13 repelling beads joined by 16 springs

Classical beads a to m move in three dimensions. Each of the springs ab, ae, bc, bd, bg, de, ef, eg, gh, gj, hi, hk, hm, ij, jk, jl has the energy r²/2, and each of the 78 pairs of beads adds 1/r², r being their distance. Springs can cross. Enclose the lowest energy E₀.

Bounds are rounded outwards (lower ones down, upper ones up), the best c down, and energies in other dimensions up. Unless stated otherwise, gaps come from the printed bounds.

For any w > 0, 1/r² ≥ m(w) − wr²/2 with m = √(2w), and equality at w = 2/r⁴. Giving each pair a weight w leaves Σ m(w) plus a quadratic form in the positions, with the matrix Ω = L − L(w), where L is the springs' graph Laplacian and L(w) that of the weights. So Ω ⪰ 0 proves E₀ ≥ Σ m(w).

Equal weights. The degrees are 2, 4, 1, 2, 4, 1, 4, 4, 2, 4, 2, 1, 1, and det(λ − L) = λ(λ − 2)²(λ² − 5λ + 3)²(λ³ − 7λ² + 9λ − 2)(λ³ − 11λ² + 33λ − 26). Its lowest nonzero root, 0.2813, must cover the eigenvalue 13w of L(w), so w = 0.02163 (rounded down) and E₀ ≥ 16.22.

Paths. There are 16, 24, 20, 18 pairs at graph distances D = 1, 2, 3, 4. Try w = c/D⁴. By Cauchy–Schwarz a pair's r² is at most D times the sum of r² along a shortest path, so it loads each spring there by c/D³, shared equally among such paths. The loads, divided by c, are
bg eg gh gj: 1 + (13/3)/8 + (26/3)/27 + (25/3)/64 = 1.9929
bc ef hm jl: 1 + 3/8 + 3/27 + 5/64 = 1.5642
ab ae bd de hi hk ij jk: 1 + (7/3)/8 + (5/3)/27 + (7/3)/64 = 1.3899
Loads up to 1 keep Ω ⪰ 0, so c ≈ 0.5018. The unrounded c gives m ≈ 1.0018, 0.2504, 0.1113, 0.0626 and E₀ ≥ 25.39. Testing Ω directly allows c = 0.5912, for 27.56.

Free weights. E is convex in the Gram matrix of the beads, so its minimum in 12 dimensions is easy to find, and its unrounded distances give the best w, here rounded down.
pairs | D | r | w | m | r in 3D
ab ae bd de hi hk ij jk | 1 | 1.332 | 0.635 | 1.12694 | 1.33
bc ef hm jl | 1 | 1.368 | 0.571 | 1.06864 | 1.37
bg eg gh gj | 1 | 1.564 | 0.333 | 0.81609 | 1.57
ac af cd df il im kl km | 2 | 2.307 | 0.0705 | 0.37550 | 2.30
ad ik | 2 | 1.749 | 0.213 | 0.65269 | 1.74
ag dg gi gk | 2 | 2.087 | 0.105 | 0.45826 | 2.10
be hj | 2 | 1.657 | 0.264 | 0.72664 | 1.65
bh bj eh ej | 2 | 2.901 | 0.0282 | 0.23749 | 2.91
cg fg gl gm | 2 | 2.756 | 0.0346 | 0.26306 | 2.76
ah aj bi bk dh dj ei ek | 3 | 3.440 | 0.0142 | 0.16852 | 3.24–3.66
bf ce hl jm | 3 | 2.989 | 0.025 | 0.22361 | 2.98
bl bm ch cj el em fh fj | 3 | 3.832 | 0.00928 | 0.13624 | 3.85
ai ak di dk | 4 | 3.987 | 0.00791 | 0.12578 | 4.01
al am ci ck dl dm fi fk | 4 | 4.310 | 0.00579 | 0.10761 | 3.88–4.74
cf lm | 4 | 4.260 | 0.00607 | 0.11018 | 4.25
cl cm fl fm | 4 | 4.615 | 0.0044 | 0.09381 | 4.63
Ω has the diagonal 0.215, 1.434, 0.183, 0.215, 1.434, 0.183, 2.11, 1.434, 0.215, 1.434, 0.215, 0.183, 0.183, and exact elimination finds only the positive pivots 0.215, 0.815, 0.04, 0.004, 0.651, 0.002, 0.267, 0.608, 0.03, 0.09, 0.004, 0.0005. So E₀ ≥ 31.444. Weights of 14 digits (0.03 s) give 31.469, and with the best of 150 descents in 3D,
31.469 ≤ E₀ ≤ 31.497.

Relative to the upper bound, the gap is 49% with equal weights, 19% with paths, 12% with the best c and 0.089% with free weights. The relaxed optimum spans 5 dimensions (numerically), with Σx² = 33.6, 10.4, 10.4, 1.53, 1.53 along its principal axes. The trial has Σx² = 34.1, 11.9, 11.9. Of the gap, from unrounded values, 0.3% is the quadratic form Ω, and the tangents lose 99.7%, led by the rows of al (62.2%) and ah (35.7%). The best energies found in 1D (60.368) and in 2D (33.645) obey the same bound.